The order of the levels of a Cornell potential with a softened coupling for bottomonium

In the continuum in three dimensions, H = −0.2∇² + V(r), in GeV and GeV⁻¹, for two quarks of mass 5, with V(r) = −0.6(1 − e^(−r))/r + 0.16r. A level's label starts with its number of radial nodes plus one. In what order do the lowest levels come, and how short a proof does each step have?

Bounds are rounded outwards (lower ones down, upper ones up), and each staircase's heights away from the curve that it bounds, sometimes with an extra margin. Gaps between levels come from the printed numbers.

At a fixed energy ε, the reduced radial function obeys w″ = Qw, with Q = ℓ(ℓ + 1)/r² + 5(V − ε). By Sturm's theorem its zeros count the sector's levels below ε, and raising Q can only remove zeros. So a staircase above Q can prove that one level is below ε, and a staircase below Q that the next is above. The table lists consecutive levels from a validated integration, with the running number of states, not counting spin. It then gives the uncertified kinetic energy, the gap to the next level, between the middles of their intervals and relative to the lower one's kinetic energy, a separating ε, and the fewest steps found for the two staircases, with at most 60 each and round radii.

level | E between | states | ⟨T⟩ | gap | ε | steps
1s | 0.0803 and 0.0804 | 1 | 0.192 | 129% | 0.2 | 5 + 2
1p | 0.3284 and 0.3285 | 4 | 0.253 | 58% | 0.4 | 10 + 8
2s | 0.4745 and 0.4746 | 5 | 0.288 | 18% | 0.5 | 24 + 12
1d | 0.5263 and 0.5264 | 10 | 0.301 | 39% | 0.59 | 9 + 11
2p | 0.6448 and 0.6449 | 13 | 0.331 | 15% | 0.68 | 23 + 18
1f | 0.6954 and 0.6955 | 20 | 0.343 | 20% | 0.72 | 17 + 15
3s | 0.7651 and 0.7652 | 21 | 0.363 | 9.3% | 0.78 | 51 + 33
2d | 0.7989 and 0.7990 | 26 | 0.371 | 13% | 0.83 | 24 + 16
1g | 0.8458 and 0.8459 | 35 | 0.381 | – | – | –

Three of these pairs of staircases are written out below. On a step of height ±k², let a be k times its length. Then y = w′/w becomes k(y + k tanh a)/(k + y tanh a) for +k², and k(y − k tan a)/(k + y tan a) for −k². w starts at zero, and the last step adds a zero if it's entered with y < −k. A wall is an infinitely high step, which starts w at zero or ends the count. Each row gives the radius where a step ends, its height (proved in interval arithmetic), a, the new y and the zeros so far. The proof itself uses unrounded a and y.

For 1p < 0.4, Q = 2/r² − 3/r − 2 + 0.8r + 3e^(−r)/r, and a staircase above Q must give at least one zero:
r | height | a | y | zeros
0.3 | wall | – | ∞ | 0
0.55 | 17.88 | 1.057 | 5.390 | 0
0.79 | 2.75 | 0.3980 | 2.699 | 0
1.05 | −0.23 | 0.1247 | 1.547 | 0
2 | −1.19 | 1.036 | −0.08701 | 0
2.45 | −0.82 | 0.4075 | −0.4986 | 0
2.95 | −0.37 | 0.3041 | −0.9283 | 0
3.6 | 0.23 | 0.3117 | −1.886 | 0
5.5 | 1.93 | 2.640 | 1.486 | 1
∞ | wall | – | – | 1

For 2s > 0.4, Q = −3/r − 2 + 0.8r + 3e^(−r)/r, and a staircase below Q must give at most one zero:
r | height | a | y | zeros
0.45 | −5.01 | 1.007 | 1.414 | 0
0.81 | −4.06 | 0.7254 | −0.2293 | 0
1.95 | −3.41 | 2.105 | 2.390 | 1
2.4 | −1.76 | 0.5970 | 0.6689 | 1
2.9 | −1.22 | 0.5523 | −0.008562 | 1
3.4 | −0.66 | 0.4062 | −0.3596 | 1
4.1 | −0.14 | 0.2619 | −0.6196 | 1
∞ | 0.56 | – | k ≈ 0.7483 | 1

For 1d < 0.59, Q = 6/r² − 3/r − 2.95 + 0.8r + 3e^(−r)/r, and a staircase above Q must give at least one zero:
r | height | a | y | zeros
0.78 | wall | – | ∞ | 0
1.25 | 5.46 | 1.098 | 2.921 | 0
1.7 | 0.18 | 0.1909 | 1.306 | 0
2.8 | −0.95 | 1.072 | −0.1400 | 0
3.2 | −0.7 | 0.3347 | −0.4575 | 0
3.7 | −0.34 | 0.2915 | −0.8273 | 0
4.5 | 0.29 | 0.4308 | −1.618 | 0
6.6 | 2.02 | 2.985 | 1.538 | 1
∞ | wall | – | – | 1

For 2p > 0.59, Q = 2/r² − 3/r − 2.95 + 0.8r + 3e^(−r)/r, and a staircase below Q must give at most one zero:
r | height | a | y | zeros
0.4 | 7.39 | 1.087 | 3.415 | 0
0.62 | 0.51 | 0.1571 | 2.021 | 0
0.88 | −1.66 | 0.3350 | 1.017 | 0
2.65 | −2.43 | 2.759 | 2.229 | 1
3.1 | −1.6 | 0.5692 | 0.6673 | 1
3.5 | −1.19 | 0.4363 | 0.1234 | 1
3.9 | −0.82 | 0.3622 | −0.2090 | 1
4.4 | −0.46 | 0.3391 | −0.5029 | 1
5.1 | −0.01 | 0.07000 | −0.7876 | 1
8.5 | 0.62 | 2.677 | −0.8350 | 1
∞ | 3.52 | – | k ≈ 1.876 | 1

For 1f < 0.72, Q = 12/r² − 3/r − 3.6 + 0.8r + 3e^(−r)/r, and a staircase above Q must give at least one zero:
r | height | a | y | zeros
0.86 | wall | – | ∞ | 0
1.25 | 11.301 | 1.311 | 3.888 | 0
1.55 | 3.368 | 0.5506 | 2.332 | 0
1.8 | 1.111 | 0.2635 | 1.659 | 0
2.05 | 0.153 | 0.09779 | 1.200 | 0
2.3 | −0.379 | 0.1539 | 0.8483 | 0
2.55 | −0.665 | 0.2039 | 0.5594 | 0
3.1 | −0.795 | 0.4904 | 0.06247 | 0
3.4 | −0.694 | 0.2499 | −0.1474 | 0
3.7 | −0.554 | 0.2233 | −0.3313 | 0
4 | −0.386 | 0.1864 | −0.4986 | 0
4.3 | −0.199 | 0.1338 | −0.6576 | 0
4.6 | 0.002 | 0.01342 | −0.8184 | 0
5 | 0.285 | 0.2135 | −1.042 | 0
5.7 | 0.805 | 0.6281 | −1.536 | 0
7.4 | 2.135 | 2.484 | 2.596 | 1
∞ | wall | – | – | 1

For 3s > 0.72, Q = −3/r − 3.6 + 0.8r + 3e^(−r)/r, and a staircase below Q must give at most two zeros:
r | height | a | y | zeros
0.39 | −6.61 | 1.003 | 1.641 | 0
0.7 | −5.78 | 0.7453 | −0.3544 | 0
1.55 | −5.2 | 1.938 | 3.967 | 1
1.95 | −3.89 | 0.7889 | 0.6547 | 1
2.3 | −3.36 | 0.6416 | −0.5640 | 1
3.3 | −2.94 | 1.715 | 3.447 | 2
3.7 | −1.84 | 0.5426 | 1.038 | 2
4 | −1.44 | 0.3600 | 0.4424 | 2
4.3 | −1.14 | 0.3203 | 0.07758 | 2
4.6 | −0.85 | 0.2766 | −0.1798 | 2
4.9 | −0.57 | 0.2265 | −0.3744 | 2
5.2 | −0.29 | 0.1616 | −0.5212 | 2
5.7 | −0.02 | 0.07071 | −0.7188 | 2
6.6 | 0.43 | 0.5902 | −0.8861 | 2
∞ | 1.22 | – | k ≈ 1.105 | 2